Bounds on the magnetization curve of the spin-1 Heisenberg antiferromagnet on a six-coordinated tetragonal net, J = (1, 1, 1)

Spins 1 sit on an infinite six-coordinated tetragonal net. Its 3D cell has eight sites (A1 to A8), and A3(0,0,1) is A3 shifted by (0,0,1) cells. Each cell's 24 bonds form three symmetry classes:
class 1, J₁ = 1: A1–A3, A1–A3(0,0,1), A2–A5, A2–A5(0,0,1), A4–A6, A4–A6(0,0,−1), A7–A8, A7–A8(0,0,−1) (making chains)
class 2, J₂ = 1: A1–A1(0,0,1), A2–A2(0,0,1), A3–A3(0,0,1), A4–A4(0,0,1), A5–A5(0,0,1), A6–A6(0,0,1), A7–A7(0,0,1), A8–A8(0,0,1) (making chains)
class 3, J₃ = 1: A1–A2, A1–A6(1,0,−2), A2–A8(1,0,1), A3–A4, A3–A5(0,1,−1), A4–A7(0,1,2), A5–A7, A6–A8 (making chains)
H = Σ J Sᵢ·Sⱼ − h Σ Sᶻᵢ counts each bond once, with ħ = 1. Bound the ground-state energy per site e at every h ≥ 0, and the field h* at which all spins become polarized.

Decimal bounds and ranges are rounded outwards (lower ends down, upper ends up), the cone's coefficient of sin²θ up and its highest h down. Gaps and the trial energy's size come from the rounded bounds.

Let c₁, c₂, c₃ be the mean of ⟨S·S⟩ over each class, and m that of ⟨Sᶻ⟩. Then e = c₁ + c₂ + c₃ − hm. A piece with total spin T has Tᶻ ≤ T, so any rising line under its levels, plotted against T, is an operator inequality in Tᶻ. Averaged over the piece's symmetry copies, it holds for these means in any state. S₁, S₂, … are a piece's spins as listed, and a sum of spins shares its letter with its quantum number.

The bond A1–A3 has levels −2, −1, 1 at T = 0, 1, 2, so c₁ ≥ max[−2, 2m − 2, 4m − 3].
The bond A1–A1(0,0,1) likewise gives c₂ ≥ max[−2, 2m − 2, 4m − 3].
The bond A1–A2 likewise gives c₃ ≥ max[−2, 2m − 2, 4m − 3].
(a) On the triangle {A1, A3, A1(0,0,−1)}, T = S₁+S₂+S₃ gives S₁·S₂ + S₁·S₃ + S₂·S₃ = (1/2)T(T+1) − 3. Its lowest level for each T is −3, −2, 0, 3 at T = 0, 1, 2, 3, and Tᶻ averages to 3m. So
  2c₁ + c₂ ≥ max[−3, 3m − 3, 6m − 4, 9m − 6].
(b) On the square {A1, A2(0,0,1), A2, A1(0,0,1)} (opposite corners first), K = S₁+S₂, L = S₃+S₄ and T = K+L give K·L = (1/2)T(T+1) − (1/2)L(L+1) − (1/2)K(K+1). Its lowest level for each T is −6, −5, −3, 0, 4 at T = 0, 1, 2, 3, 4, and Tᶻ averages to 4m. So
  2c₂ + 2c₃ ≥ max[−6, 4m − 6, 8m − 7, 12m − 9, 16m − 12].
(c) On the 5-site piece {A1, A2, A6(1,0,−2), A3, A1(0,0,−1)}, K = S₄+S₅, L = S₂+S₃+K and T = S₁+L give 2S₁·L + S₄·S₅ = T(T+1) − L(L+1) + (1/2)K(K+1) − 4. Its lowest level for each T is −6, −8, −9, −9, −1, 9 at T = 0, 1, 2, 3, 4, 5, and Tᶻ averages to 5m. So
  3c₁ + 2c₂ + 4c₃ ≥ max[−9, 40m − 33, 50m − 41].

Minimizing e under these, with c₁ ≤ 1, c₂ ≤ 1, c₃ ≤ 1 and |m| ≤ 1, gives a broken line:
h | optimal c₁, c₂, c₃ | optimal m | e ≥
0 to 9/8 | −1/2, −2, −7/8 | 0 | −27/8
9/8 to 12/7 | −5/11, −20/11, −1 | 1/11 | −36/11 − (1/11)h
12/7 to 18/7 | −1/2, −5/4, −5/4 | 1/4 | −3 − (1/4)h
18/7 to 9/2 | −16/27, −47/54, −37/27 | 17/54 | −17/6 − (17/54)h
9/2 to 6 | −7/12, −5/6, −4/3 | 1/3 | −11/4 − (1/3)h
6 to 8 | −1/4, −1/2, −1 | 1/2 | −7/4 − (1/2)h
8 to 19/2 | 1/12, −1/6, −1/3 | 2/3 | −5/12 − (2/3)h
19/2 to 21/2 | 3/8, 0, 0 | 3/4 | 3/8 − (3/4)h
above 21/2 | 1, 1, 1 | 1 | 3 − h
As e is concave in h, and its slope is at least −1, only the corners need proof, each by a positive combination of the inequalities. For example:
  h = 0: e = (3/8)c₂ + (1/8)(2c₁ + c₂) + (1/4)(3c₁ + 2c₂ + 4c₃) ≥ −3/4 − 3/8 − 9/4 = −27/8
  h = 9/2: e = (1/2)(c₃ − 2m) + (1/2)(2c₁ + c₂ − 3m) + (1/2)(c₂ + c₃ − 4m) ≥ −1 − 3/2 − 7/4 = −17/4
  h = 21/2: e = (1/2)(c₂ − 4m) + (c₃ − 4m) + (1/2)(2c₁ + c₂ − 9m) ≥ −3/2 − 3 − 3 = −15/2

Trial states give upper bounds. In the cone state the spins have azimuth 0° at A1, 165° at A2, 250° at A3, 55° at A4, 55° at A5, 165° at A6, 250° at A7, 0° at A8, advancing by 110°, 250° and 220° per cell along the axes, and one polar angle θ. So e ≤ −2.0739 sin²θ + 3 cos²θ − h cos θ, which is least at cos θ ≈ 0.09854 h, up to 1.
State 1 has all spins up: c₁ = 1, c₂ = 1, c₃ = 1 and m = 1, so e ≤ 3 − h.

The pieces are added one at a time below. Gaps are relative to 2.073, the size of the trial energy at h = 0. The last column is what the inequalities allow once e is at most the trial energy, before that is rounded.
h | e ≥ from bonds | with (a) | with (b) | with (c) | e ≤ | gap | m over its saturated value
0 | −6.000 | −4.500 | −4.000 | −3.375 | −2.073 (cone) | 63% | ≤ 0.45
2 | −6.000 | −4.500 | −4.000 | −3.500 | −2.270 (cone) | 59% | ≤ 0.58
4 | −6.000 | −4.500 | −4.125 | −4.093 | −2.862 (cone) | 59% | ≤ 0.71
6 | −6.000 | −5.000 | −4.750 | −4.750 | −3.847 (cone) | 44% | 0.09 to 0.82
8 | −7.000 | −6.000 | −5.750 | −5.750 | −5.227 (cone) | 25% | 0.29 to 0.91
10 | −8.000 | −7.167 | −7.125 | −7.125 | −7.001 (cone) | 6.0% | 0.62 to 1.00

Above h = 21/2 the lower bound equals the polarized state's energy, so h* ≤ 21/2. The cone is lower than that state up to h = 10.147. So 10.147 ≤ h* ≤ 10.500.